Bounds on the charge gap of a ring of 7 sites in the Hubbard model

The seven sites have one orbital each, and the seven bonds are 1–2–…–7 and 1–7. The Hamiltonian is H = −t Σ hᵢⱼ + U Σ nᵢ↑nᵢ↓, where hᵢⱼ = Σσ (c†ᵢσ cⱼσ + h.c.) hops along a bond. Here t = −1 and U = 4, so energies are in units of |t|.

E(N) is the lowest energy of this finite lattice model with N electrons and any spin. We bound Δ = E(8) + E(6) − 2E(7).

Bounds are rounded outwards (lower ones down, upper ones up). Differences and percentages come from the printed numbers.

The one-electron levels are −1.802 (twice), −0.445 (twice), 1.247 (twice) and 2, so seven free electrons leave an open shell, with three in the two orbitals at −0.445.

energy | N = 6 | N = 7 | N = 8 | second difference
free electrons | −8.098 | −8.543 | −8.988 | 0.000
least interaction energy | 0 | 0 | 4 | 4
best determinant found (upper bounds) | −4.061 | −2.905 | −0.157 | 1.592
Lanczos vector (upper bounds) | −4.926 | −3.825 | −1.433 | 1.291

The Lanczos vectors have spins 1, 1/2 and 0. To prove Δ > 0, lower bounds on E(6) and E(8) must add up to more than 2×(−3.825) = −7.650. For each N we minimize ⟨H⟩ over moments for which ⟨A†B⟩ is a positive semidefinite matrix and ⟨A†(Σnᵢ − N)⟩ = 0, averaging over the 14 permutations of the sites that preserve H, and verify the dual solution in interval arithmetic. For N = 7 every multiplet has a member with total Sᶻ = ½, so that is fixed too. Rung 0 draws A and B from 1, cᵢσ, nᵢ, nᵢ↑nᵢ↓, cᵢ↑cᵢ↓ and the spins Sᵢ, and each later rung adds a family, all together with adjoints, spin-rotated images and i ↔ j.

rung | added | most moments | seconds | E(6) ≥ | E(7) ≥ | E(8) ≥ | Δ ≥ | Δ ≤
0 | – | 33 | 0.1 | −8.098 | −8.543 | −4.988 | −5.436 | 10.727
1 | nᵢ↓cᵢ↑ on the 7 sites | 45 | 0.1 | −5.960 | −4.551 | −2.046 | −0.356 | 2.743
2 | Sᶻᵢcⱼ↑ + S⁻ᵢcⱼ↓ on the 7 bonds | 84 | 0.2 | −5.442 | −4.223 | −1.710 | 0.498 | 2.087
3 | Sᶻᵢcₖ↑ + S⁻ᵢcₖ↓ on the 7 pairs i, k two bonds apart | 147 | 0.5 | −5.343 | −4.110 | −1.615 | 0.692 | 1.861
4 | c†c and cc on all 21 pairs (the D, Q and G conditions) | 262 | 1.4 | −5.246 | −4.053 | −1.592 | 0.812 | 1.747
5 | nᵢcⱼ↑ on the 7 bonds | 322 | 1.7 | −5.235 | −4.042 | −1.579 | 0.836 | 1.725
6 | c†ⱼ↓cᵢ↑cᵢ↓ on the 7 bonds | 397 | 2.2 | −5.160 | −4.008 | −1.524 | 0.966 | 1.657
7 | the spin-½ parts of c†cc, one factor per site, on the 7 connected triples | 697 | 4.9 | −5.084 | −3.967 | −1.479 | 1.087 | 1.575

Rung 2 is the first to prove Δ > 0. By the last, seven electrons are favoured over both 6 and 8 for every chemical potential between −3.825 + 5.084 = 1.259 and −1.479 + 3.825 = 2.346. Rung 7 shows that the determinants' 1.592 is too high. The last brackets on the three energies are 0.158, 0.142 and 0.046 wide, which makes that on Δ 0.488 wide, or 38% of the trial states' |Δ|.

Rung 7 gives these bounds when it is told less about the sector.

rung 7 with | E(6) ≥ | E(7) ≥ | E(8) ≥ | Δ ≥ | Δ ≤
no condition on Sᶻ | −5.084 | −4.064 | −1.479 | 1.087 | 1.769
only ⟨Σnᵢ⟩ = N | −5.087 | −4.065 | −1.479 | 1.084 | 1.771

These are some of the last rung's uncertified moments, with the symmetry-averaged trial states' in brackets.

moment | N = 6 | N = 7 | N = 8
⟨n₁⟩ | 0.857 (0.857) | 1.000 (1.000) | 1.143 (1.143)
Σ⟨nᵢ↑nᵢ↓⟩ | 0.427 (0.481) | 0.636 (0.673) | 1.526 (1.549)

Around other electron numbers, rung 7 gives:

N | E(N) ≥ | E(N) ≤ | Δ ≥ | trial Δ | Δ ≤
3 | −4.828 | −4.825 | – | – | –
4 | −5.842 | −5.824 | 1.243 | 1.350 | 1.386
5 | −5.577 | −5.473 | 0.020 | 0.196 | 0.404
6 | −5.084 | −4.926 | 0.308 | 0.554 | 0.870
7 | −3.967 | −3.825 | 1.087 | 1.291 | 1.575
8 | −1.479 | −1.433 | 1.247 | 1.478 | 1.570
9 | 2.348 | 2.437 | 0.146 | 0.256 | 0.434
10 | 6.499 | 6.563 | 0.555 | 0.645 | 0.773
11 | 11.333 | 11.334 | – | – | –